Vibrational levels v = 0 to 7 of ¹⁰B⁷⁵As

The ³Π state of ¹⁰B⁷⁵As, not rotating and with electron spin ignored, is modelled in cm⁻¹ on the whole line by

H = −5.516 d²/dx² + V, V = 30350y² + 1100y³ − 100y⁴ − 600y⁵, y = 1 − e⁻ˣ < 1.

Here x = 1.7(r − 1.872) for a bond length r in Å, and the reduced mass 8.8325 u gives the kinetic coefficient K = 5.516. V was fitted to CCSD(T)/def2-TZVPP energies from 1.62 to 2.24 Å (rms error 3 cm⁻¹ about its unrounded minimum) and made to keep a single well outside that range; the rounded numbers define H.

Enclose the eigenvalues E₀ < … < E₇. Could a single Morse curve have these 8 levels? All claims are about this model, not about experiment.

Bounds, including derived ones and any figure marked "at least", are rounded outwards (lower ones down, upper ones up). Unless stated otherwise, widths and differences come from the printed numbers.

A lower bound on E₇ from a trial function needs one on E₈ first. The Morse curve M = 30000(y + 0.004)² − 27 lies under V, since V − M ≈ 26.52 − 240y + 350y² + 1100y³ − 100y⁴ − 600y⁵ is never negative for y ≤ 1 (Sturm's theorem). Its levels, 816.839(v + ½) − 5.516(v + ½)² − 27, are lower bounds by the min–max principle: E₀ ≥ 380.0, E₁ ≥ 1185.8, E₂ ≥ 1980.6, E₃ ≥ 2764.3, E₄ ≥ 3537.0, E₅ ≥ 4298.7, E₆ ≥ 5049.4, E₇ ≥ 5789.0 and E₈ ≥ 6517.6.

As trial functions take φ_v = exp(−(73.84 − v)x − 74.2e⁻ˣ) L_v^(147.68 − 2v)(148.4e⁻ˣ), with L a Laguerre polynomial. They are the eigenfunctions of a Morse curve close to 30369(y + 0.00189)², and their mean energies ε and variances σ² are rational. Kato's inequalities, ε − σ²/(β − ε) ≤ E_v ≤ ε + σ²/(ε − α) for E_(v−1) ≤ α < ε < β ≤ E_(v+1), pass each level's best bound so far to its neighbour. Going down, the first step is 5840.0633 − 302.60/(6517.6 − 5840.0633) for E₇. Going up from E₀ ≤ 407.884, the first step is 1215.6219 + 133.41/807.7379 for E₁.

v | ε | σ² | lower | upper
0 | 407.8839 | 59.82 | 407.809 | 407.884
1 | 1215.6219 | 133.41 | 1215.454 | 1215.788
2 | 2012.8339 | 138.55 | 2012.657 | 2013.008
3 | 2799.4922 | 115.25 | 2799.343 | 2799.639
4 | 3575.5699 | 96.344 | 3575.443 | 3575.695
5 | 4341.0409 | 108.27 | 4340.897 | 4341.183
6 | 5095.8802 | 171.77 | 5095.649 | 5096.108
7 | 5840.0633 | 302.60 | 5839.616 | 5840.471

Lehmann's method uses all functions at once: if (H − λ)(H − 6517.6) is negative on a j-dimensional space, at least j levels lie between λ and 6517.6, and as at most 8 lie below that, E_(8−j) > λ. Take exp(−(66.84 + k)x − 74.2e⁻ˣ) for k = 0, …, N − 1, which span φ₀ to φ₇ at N = 8. With Ritz values from above, the widths for some of the levels, in parts per million of the fundamental (807.8 cm⁻¹), are as follows. The first row is the table above, and the others are taken before rounding. Only the first row's time includes optimizing the exponents.

functions | E₀ | E₁ | E₃ | E₅ | E₆ | E₇ | time
one each | 93 | 410 | 370 | 350 | 570 | 1100 | 600 ms
N = 8 | <0.001 | <0.001 | 0.84 | 44 | 100 | 420 | 9 ms
N = 12 | <0.001 | <0.001 | <0.001 | <0.001 | 0.0059 | 0.13 | 10 ms
N = 16 | <0.001 | <0.001 | <0.001 | <0.001 | <0.001 | <0.001 | 20 ms

For v = 2, 3 and 4, ε is provably below E_v (by up to 0.018), so the mean alone would have been a false upper bound. The best of these enclosures for ¹⁰B⁷⁵As, rounded outwards, are:

v | E_v | E_v − 2E_(v−1) + E_(v−2)
0 | [407.81196, 407.81197] | –
1 | [1215.60451, 1215.60452] | –
2 | [2012.84552, 2012.84553] | [−10.55156, −10.55152]
3 | [2799.51068, 2799.51069] | [−10.57587, −10.57583]
4 | [3575.57627, 3575.57628] | [−10.59959, −10.59955]
5 | [4341.01914, 4341.01915] | [−10.62274, −10.62270]
6 | [5095.81674, 5095.81675] | [−10.64529, −10.64525]
7 | [5839.94708, 5839.94709] | [−10.66728, −10.66724]

A Morse spectrum has equal second differences, so these levels are not one. Extrapolating it from the lowest three gives 21E₂ − 35E₁ + 15E₀ for v = 7. That lies in [5840.77712, 5840.77783], and is too high by at least 0.83 cm⁻¹.

Gaps and ratios use the printed bounds unless stated. Intermediate decimals and uncertified values are each rounded from full precision.